Building a superpotential for a sum of inverse powers in two dimensions, one function at a time

In the continuum in two dimensions, H = −∇² + V(r) (ħ = 1, mass ½), with V(r) = −6/r + 2/r³. Bound the lowest level E with m = 0 and with |m| = 1 by factorizing H. Errors are relative to the binding energy.

Bounds are rounded outwards (lower ones down, upper ones up). Errors come from the printed numbers, unless stated otherwise.

For m = 0 and any φ(r), let A = d/dr − 1/(2r) + φ. On reduced radial functions H = A†A + L, where L = V + φ′ + φ/r − φ², so E ≥ inf L (Barta), as A†A ≥ 0. If the solution of Au = 0 has a finite norm and energy, it gives the upper bound ⟨L⟩. Maximizing inf L is a convex problem. Of 28 candidate terms, each step adds the one that does best and can be rounded and proved in interval arithmetic, with near ties going to the shorter formula. A few of the others, picked by rank, are compared with it, using unrounded and uncertified optima. The tables give each step's bounds, L at a few radii, and the time to round and prove the lower bound. Errors are measured from the middle of the node count's interval.

1. Alone, r e^(−0.04r²) leaves an error of 42%. Using r/(25 + r²) instead would make it about the same, and using r e^(−0.2r) instead would make it 1.1 times as large. With φ = 0.6r e^(−0.04r²), L = 2/r³ − 6/r + 1.2e^(−0.04r²) − 0.048r²e^(−0.04r²) − 0.36r²e^(−0.08r²) ≥ −3.26, tightest at r ≈ 1.1.
2. Adding e^(−2r) removes 82% of the error. That gain would be 87% as large with 1/r^(3/2), 41% with 1/√r and 20% with r/√(0.25 + r²). With φ = 0.48r e^(−0.04r²) − 5.6e^(−2r), L = 2/r³ − 6/r + 0.96e^(−0.04r²) − 0.0384r²e^(−0.04r²) − 0.2304r²e^(−0.08r²) − 5.6e^(−2r)/r + 11.2e^(−2r) + 5.376r e^(−r(2 + 0.04r)) − 31.36e^(−4r) ≥ −2.47, tightest at r ≈ 0.91 and 2.8.
3. Adding r e^(−4r²) removes 56% of the error. That gain would be 61% as large with r e^(−2r), 37% with a constant and 1.8% with 1/r^(3/2). With φ = 0.443r e^(−0.04r²) − 5.96e^(−2r) − 2r e^(−4r²), φ′ = 0.01772(25 − 2r²)e^(−0.04r²) + 11.92e^(−2r) + (16r² − 2)e^(−4r²) and L ≥ −2.371, tightest at r ≈ 0.70 and 2.2.

A validated node count gives −2.2938 < E < −2.2937.
step | lower | error | upper | error | L(0.6) | L(1.2) | L(1.8) | L(2.7) | L(4) | time
1 | −3.26 | 42% | u ∉ L² | – | 0.30 | −3.24 | −2.97 | −2.95 | −2.84 | 9 ms
2 | −2.47 | 7.7% | u ∉ L² | – | −1.21 | −2.40 | −2.40 | −2.46 | −2.30 | 20 ms
3 | −2.371 | 3.4% | u ∉ L² | – | −2.168 | −2.366 | −2.367 | −2.359 | −2.166 | 40 ms

Refitting without one term multiplies the final unrounded error by 14 (r e^(−0.04r²)), 9.6 (e^(−2r)) and 2.2 (r e^(−4r²)). At step 2 the dual optimum (uncertified), the lowest-energy distribution that these terms can't rule out, puts probabilities 0.52 and 0.48 at r ≈ 0.91 and 2.8. Its ⟨r⟩ ≈ 1.82 and ⟨V⟩ ≈ −3.03 compare with the true 1.89 and −2.87.

For |m| = 1, L = V + φ′ + 3φ/r − φ².

1. Alone, r/√(4 + r²) leaves an error of 12%. Using r e^(−0.04r²) instead would make it 1.2 times as large, and using r e^(−0.2r) instead would make it 1.3 times as large. With φ = 1.4r/√(4 + r²), L = 2/r³ − 6/r + 5.6/√(4 + r²) − 1.96r²/(4 + r²) − 1.4r²/(4 + r²)^(3/2) ≥ −2.12, tightest at r ≈ 1.2. Here u = r^(3/2) exp(−1.4√(4 + r²)).
2. Adding e^(−2r) removes 31% of the error. That gain would be 68% as large with r e^(−4r²). With φ = 1.383r/√(4 + r²) − 2e^(−2r), L = 2/r³ − 6/r + 5.532/√(4 + r²) − 1.912689r²/(4 + r²) − 1.383r²/(4 + r²)^(3/2) − 6e^(−2r)/r + 4e^(−2r) + 5.532r e^(−2r)/√(4 + r²) − 4e^(−4r) ≥ −2.05, tightest at r ≈ 1.0 and 6.8. Here u = r^(3/2) exp(−1.383√(4 + r²) − e^(−2r)).
3. Adding r e^(−2r) removes 77% of the error. That gain would be 84% as large with e^(−r). With φ = 1.31r/√(4 + r²) − 4.4e^(−2r) + 1.9r e^(−2r), L = 2/r³ − 6/r + 5.24/√(4 + r²) − 1.7161r²/(4 + r²) − 1.31r²/(4 + r²)^(3/2) − 13.2e^(−2r)/r + 16.4e^(−2r) − 3.8r e^(−2r) + 11.528r e^(−2r)/√(4 + r²) − 4.978r²e^(−2r)/√(4 + r²) − 19.36e^(−4r) + 16.72r e^(−4r) − 3.61r²e^(−4r) ≥ −1.928, tightest at r ≈ 2.2.

A validated node count gives −1.8908 < E < −1.8907.
step | lower | error | upper | error | L(0.6) | L(1.3) | L(2.1) | L(3) | L(5) | time
1 | −2.12 | 12% | −1.45 | 23% | 1.72 | −2.11 | −1.99 | −2.00 | −2.06 | 10 ms
2 | −2.05 | 8.4% | −1.799 | 4.9% | 0.005 | −1.97 | −1.91 | −1.97 | −2.03 | 30 ms
3 | −1.928 | 2.0% | −1.864 | 1.4% | −1.023 | −1.900 | −1.927 | −1.918 | −1.901 | 50 ms

At step 3 the dual optimum (uncertified), the lowest-energy distribution that these terms can't rule out, puts probabilities 0.15 and 0.85 at r ≈ 0.910 and 2.22. Its ⟨r⟩ ≈ 2.02 and ⟨V⟩ ≈ −2.73 compare with the true 2.18 and −2.68.